⁸⁹Ru in the g9/2–d5/2 shell model with a Gaussian force

⁸⁹Ru is modelled as four protons and five neutrons outside an inert ⁸⁰Zr core, in the finite basis of the orbits 0g9/2 and 1d5/2 at ε = 0 and 3 MeV. They interact only through the force v exp(−r₁₂²/(0.8 b)²), for oscillator orbitals of length b, with v = −48, −32, 16 and 80 MeV in triplet-even, singlet-even, triplet-odd and singlet-odd states. Bound the ground-state energy E, the lowest of 473,029 levels.

Bounds are rounded outwards (lower ones down, upper ones up). Gaps come from the printed numbers, and each set of other percentages is rounded to sum to 100%, counting any unlisted rest.

Diagonal elements of the interaction V, in MeV:
g9/2–g9/2, J = 0…9: −1.01, 0.66, −0.24, 0.02, −0.09, −0.19, −0.03, −0.50, 0.01, −1.62
g9/2–d5/2, J = 2…7: 0.45, −0.21, 0.04, −0.51, −0.03, −1.57 (T = 0) and −0.53, 0.03, −0.16, 0.07, −0.06, 0.23 (T = 1)
d5/2–d5/2, J = 0…5: −0.92, 0.02, −0.18, −0.39, −0.04, −1.30
Between J = 0 pairs in g9/2, d5/2, V ≈ [−1.01, −0.42; −0.42, −0.92].

Average over all determinants of protons (g9/2)⁴, neutrons (g9/2)⁵. Pair counts times means of the unrounded V, isospin 0 then 1, are 11·(−0.6960) + 25·(−0.0705) for g9/2–g9/2. With Σε = 0, this centroid gives E ≤ −9.41.

H is the sum over 36 pairs of V + (ε₁ + ε₂)/8, whose lowest eigenvalues, with their (J, T), are at least −1.623 (9, 0), −1.450 (7, 0), −1.186 (0, 1) and −0.850 (5, 0). So E ≥ 36·(−1.623) ≥ −58.43.

Minimizing ⟨H⟩ over two-body density matrices that obey necessary conditions gives a lower bound. Coupled to good angular momentum, the matrix has 44 entries, with ⟨T²⟩ ≥ 3/4. D, Q and G require ⟨O†O⟩ ≥ 0 for O = aa, a†a† and a†a, and T1 and T2 require ⟨O†O + OO†⟩ ≥ 0 for a†a†a† and a†a†a, in blocks labelled by the rank and isospin of O. Where a row's optimum clearly violates a block not yet imposed, one is named.
conditions | blocks, largest size | E ≥ | gap | violated eigenvalue | time
D | 16, 3 | −47.93 | 808% | G(9, 0): −1.6 | 20 ms
DQ | 32, 3 | −47.93 | 808% | G(9, 0): −1.6 | 60 ms
DG | 36, 4 | −17.29 | 86% | T2(9/2, 1/2): −0.21 | 80 ms
DQG | 52, 4 | −17.29 | 86% | T2(9/2, 1/2): −0.21 | 90 ms
+T1 | 76, 16 | −17.25 | 85% | T2(9/2, 1/2): −0.18 | 0.2 s
+T2 | 103, 50 | −15.08 | 34% | – | 0.8 s
From above, Hartree–Fock (0.2 s) gives −13.28 and diagonalization (473,029 states, 81 s) gives −13.65. So −15.08 ≤ E ≤ −13.65 MeV, with the lower bound from the +T2 row, whose own certificate isn't printed. Gaps to that upper bound are shares of 4.24 MeV, the trial state's gain below the centroid.

In the trial state, the DQG certificate's squares make up its gap of 3.64 MeV (G 79%, D 21%). Of its 20 G blocks, these matter most. Listed, from unrounded values, are the lowest eigenvalue at the DQ optimum, the MeV lost if the block is dropped, its squares' value in the trial state, and the main transitions in its leading square.
block | eigenvalue | loss | value | transitions
(1, 1) | −1.26 | 4.5 | 1.01 | 58% g9/2→g9/2, 42% d5/2→d5/2
(5, 0) | −1.59 | 0.64 | 0.20 | 72% d5/2→g9/2, 24% g9/2→g9/2
(3, 0) | −1.29 | 0.61 | 0.14 | 68% d5/2→g9/2, 19% g9/2→g9/2, 11% d5/2→d5/2
(7, 0) | −1.64 | 0.55 | 0.31 | 96% g9/2→g9/2
(2, 1) | −0.16 | 0.41 | 0.15 | 82% d5/2→g9/2, 12% d5/2→d5/2, 6% g9/2→g9/2
(3, 1) | −0.63 | 0.32 | 0.71 | 34% d5/2→g9/2, 33% g9/2→g9/2, 32% d5/2→d5/2
(2, 0) | −0.87 | 0.20 | 0.13 | 84% d5/2→g9/2, 9% g9/2→d5/2, 5% d5/2→d5/2
(9, 0) | −1.64 | 0.12 | 0.11 | 100% g9/2→g9/2

The orbits' occupations (uncertified), and the number of pairs in the fullest J = 0 isotriplet, with I the total spin:
optimum | g9/2 | d5/2 | pairs | ⟨I²⟩
DQ | 8.11 | 0.89 | 24.00 | −380.0
DQG | 8.52 | 0.48 | 3.37 | 148.4
+T1 | 8.50 | 0.50 | 3.45 | 137.1
+T2 | 8.72 | 0.28 | 2.34 | 84.9
Hartree–Fock | 8.99 | 0.01 | 0.11 | 592.3
diagonalization | 8.87 | 0.13 | 2.52 | 24.8

With ⟨H⟩ ≤ −13.65 added, the last rung proves that the lowest state has, on average, 7.64 to 9.00 nucleons in g9/2 and 0.00 to 1.36 in d5/2.